Choosing moments to bound the energy of a seven-site cluster with 17 bonds in the Hubbard model

The seven sites have one orbital each, and the 17 bonds are 1–2–…–7, 1–3, 1–5, 1–6, 1–7, 2–5, 2–6, 2–7, 3–7, 4–6, 4–7 and 5–7. The Hamiltonian is H = −t Σ hᵢⱼ + U Σ nᵢ↑nᵢ↓, where hᵢⱼ = Σσ (c†ᵢσ cⱼσ + h.c.) hops along a bond. Here t = 1 and U = 3, so energies are in units of t.

E₀ is the lowest energy of this finite lattice model with seven electrons. Which of 11 families of constraints raise a lower bound on it most cheaply?

Bounds are rounded outwards (lower ones down, upper ones up), and in the table of candidates, shares between 1.5% and 2% are rounded down. Unless stated otherwise, gaps and percentages come from the printed numbers.

The one-electron levels are −4.932, −0.414, −0.323, 1 (twice), 1.255 and 2.414, so seven free electrons leave an open shell, with one in the two orbitals at 1, at a total of −10.34. With the interaction, the best determinant found gives E₀ ≤ −5.3278, and a Lanczos vector of spin 1/2 over 1225 determinants gives E₀ ≤ −5.9059. Their difference, 0.5781, serves as the correlation energy.

A ground state chosen with total Sᶻ = ½ makes the matrix ⟨A†B⟩ positive semidefinite for A, B in any list of operators, and has ⟨A†(Σnᵢ − 7)⟩ = ⟨A†(Sᶻ − ½)⟩ = 0, so the least ⟨H⟩ under these conditions is a lower bound. The first list has 1, cᵢσ, nᵢ, nᵢ↑nᵢ↓, cᵢ↑cᵢ↓, the spins Sᵢ and their adjoints. Averaging over the eight permutations of the sites that preserve H leaves 91 unknown moments, and the bound is −9.8387. No state has the optimal moments found. They make site 7 empty, single and double with probabilities p₀ = 0.000, p₁ = 1.000 and p₂ = 0.000, for which Cauchy–Schwarz limits √(⟨h₁₇⟩² + ⟨h₂₇⟩² + ⟨h₃₇⟩² + ⟨h₄₇⟩² + ⟨h₅₇⟩² + ⟨h₆₇⟩²) to √(8p₁)(√p₀ + √p₂) = 0.00, yet they have √(0.191² + 0.191² + 1.235² + 1.235² + 0.191² + 0.191²) = 1.79.

At site 3 the equations of motion are
  [c₃↑, H] = −c₁↑ − c₂↑ − c₄↑ − c₇↑ + 3n₃↓c₃↑,
  [n₃↓c₃↑, H] = 3n₃↓c₃↑ − (n₃↓c₁↑ − S⁻₃c₁↓ + c†₁↓c₃↑c₃↓) − (n₃↓c₂↑ − S⁻₃c₂↓ + c†₂↓c₃↑c₃↓) − (n₃↓c₄↑ − S⁻₃c₄↓ + c†₄↓c₃↑c₃↓) − (n₃↓c₇↑ − S⁻₃c₇↓ + c†₇↓c₃↑c₃↓).
They suggest some of these 11 candidates, each taken together with adjoints, spin-rotated images and i ↔ j:
- Hubbard operators: nᵢ↓cᵢ↑ on the 7 sites
- bond hops: c†ᵢσ cⱼσ′ on the 17 bonds
- spin-dressed electrons: Sᶻᵢcⱼ↑ + S⁻ᵢcⱼ↓ on the 17 bonds
- charge-dressed electrons: nᵢcⱼ↑ on the 17 bonds
- pair-dressed holes: c†ⱼ↓cᵢ↑cᵢ↓ on the 17 bonds
- spin-3/2 operators: S⁺ᵢcⱼ↓ on the 17 bonds
- assisted hops: Σσ (nᵢ,−σ − ½)c†ᵢσ cⱼσ on the 17 bonds
- distant charge dressings: nᵢcₖ↑ on the 4 pairs i, k two bonds apart
- distant pair dressings: c†ₖ↓cᵢ↑cᵢ↓ on the 4 pairs i, k two bonds apart
- two-site density matrices: ρ ⪰ 0 on the 17 bonds
- three-site density matrices: ρ ⪰ 0 on the 33 connected triples

Each round tries every candidate left. The table gives the share of the remaining gap that it closes, and in brackets the moments that it adds. Of those that close at least 2% and a third of the round's largest share, the best per added moment is kept. A row ends when its family is kept. We stop after six rounds. Figures for sets whose bounds aren't printed use unrounded values.

candidate | round 1 | round 2 | round 3 | round 4 | round 5 | round 6
Hubbard operators | 69% (36)
bond hops | 72% (314) | 33% (296) | 3% (209) | 4% (165) | 8% (161) | 11% (122)
spin-dressed electrons | <0.1% (303) | 65% (320)
charge-dressed electrons | 50% (259) | 15% (255) | 22% (393)
pair-dressed holes | 34% (247) | 10% (297) | 20% (434) | 35% (525) | 40% (491)
spin-3/2 operators | 0.2% (456) | 1% (476) | 16% (347) | 21% (448) | 19% (482) | 19% (528)
assisted hops | 45% (349) | 13% (318) | 0.2% (276) | 0.2% (215) | 0.3% (215) | 0.4% (172)
distant charge dressings | 19% (34) | 2% (44) | 2% (119) | 5% (74) | 11% (70) | 14% (49)
distant pair dressings | 13% (31) | 2% (43) | 2% (108) | 12% (155)
two-site density matrices | 36% (30) | 14% (0) | 0.5% (0) | 1% (0) | 1.8% (0) | 0% (0)
three-site density matrices | 62% (1176) | 49% (1140) | 17% (916) | 16% (751) | 17% (703) | 8% (572)

round | added | moments | largest block | seconds for the kept set | E₀ ≥ | gap/correlation energy
1 | Hubbard operators | 127 | 8 | 0.06 | −7.1140 | 209%
2 | spin-dressed electrons | 447 | 16 | 0.5 | −6.3347 | 74%
3 | charge-dressed electrons | 840 | 25 | 2.1 | −6.2421 | 58%
4 | distant pair dressings | 995 | 27 | 2.6 | −6.2021 | 51%
5 | pair-dressed holes | 1486 | 37 | 6.0 | −6.0836 | 31%
6 | distant charge dressings | 1535 | 37 | 5.4 | −6.0579 | 26%

The spin-dressed electrons work together with the Hubbard operators: they raise the bound by under 0.001 in round 1, but by 0.7793 in round 2. Once the Hubbard operators are in, the gain from bond hops falls from 2.822 to 0.396. Leaving one family out of the final set multiplies its gap by 2.9 (Hubbard operators), 3.1 (spin-dressed electrons), 1.70 (charge-dressed electrons), 1.34 (distant pair dressings), 1.74 (pair-dressed holes) and 1.17 (distant charge dressings).

Here are some uncertified moments of the optima found, beside the symmetry-averaged trial state's. Spin correlations are left out where the energy needn't fix them yet.

moment | round 1 | round 2 | round 6 | trial state
⟨n₁⟩ | 0.996 | 1.011 | 0.994 | 1.002
⟨n₃⟩ | 1.051 | 1.063 | 1.091 | 1.108
⟨n₇⟩ | 0.915 | 0.829 | 0.842 | 0.776
⟨n₁↑n₁↓⟩ | 0.074 | 0.119 | 0.124 | 0.146
⟨n₃↑n₃↓⟩ | 0.138 | 0.170 | 0.191 | 0.216
⟨n₇↑n₇↓⟩ | 0.066 | 0.087 | 0.091 | 0.086
⟨h₁₂⟩ | 0.783 | 0.748 | 0.840 | 0.884
⟨h₁₃⟩ | 0.564 | 0.523 | 0.506 | 0.494
⟨h₁₅⟩ | 0.400 | 0.397 | 0.376 | 0.374
⟨h₁₇⟩ | 0.340 | 0.335 | 0.330 | 0.333
⟨h₃₄⟩ | 0.603 | 0.545 | 0.508 | 0.429
⟨S₁·S₂⟩ | – | −0.143 | −0.165 | −0.122
⟨S₁·S₃⟩ | – | −0.067 | −0.051 | −0.043
⟨S₁·S₅⟩ | – | −0.095 | −0.028 | −0.010
⟨S₁·S₇⟩ | – | −0.062 | −0.004 | 0.016

The mean occupations per one-electron orbital, each rounded on its own, are:

level | round 1 | round 2 | round 6 | trial state
−4.932 | 1.988 | 1.956 | 1.953 | 1.953
−0.414 | 1.675 | 1.713 | 1.738 | 1.827
−0.323 | 1.573 | 1.660 | 1.667 | 1.739
1.000 | 0.604 | 0.637 | 0.574 | 0.560
1.255 | 0.492 | 0.331 | 0.358 | 0.223
2.414 | 0.062 | 0.066 | 0.137 | 0.137

With the multipliers checked in interval arithmetic, the families kept give −6.0579 ≤ E₀ ≤ −5.9059. For other values of U, here is the bracket with the first list and Hubbard operators, and the share of it that one more family closes.

U | −8 | −2 | 1 | 2 | 4 | 8 | 16
E₀ ≤ | −29.651 | −14.386 | −8.616 | −7.135 | −4.919 | −3.081 | −1.766
E₀ ≥ | −31.136 | −14.801 | −8.821 | −7.844 | −6.540 | −4.966 | −3.249
bond hops | 16% | 39% | 47% | 40% | 29% | 28% | 29%
spin-dressed electrons | 12% | 28% | 68% | 68% | 62% | 77% | 88%
charge-dressed electrons | 28% | 44% | 29% | 22% | 13% | 12% | 12%
pair-dressed holes | 16% | 26% | 28% | 18% | 7% | 4% | 4%
spin-3/2 operators | 8% | 5% | 7% | 4% | 1% | 0.4% | 1%
assisted hops | 4% | <0.1% | 2% | 10% | 15% | 28% | 42%
distant charge dressings | 11% | 9% | 6% | 3% | 2% | 1% | 0.2%
distant pair dressings | 14% | 9% | 2% | 3% | 2% | 1% | 0.2%
two-site density matrices | 16% | 15% | 12% | 15% | 15% | 22% | 31%
three-site density matrices | 38% | 35% | 40% | 51% | 48% | 59% | 68%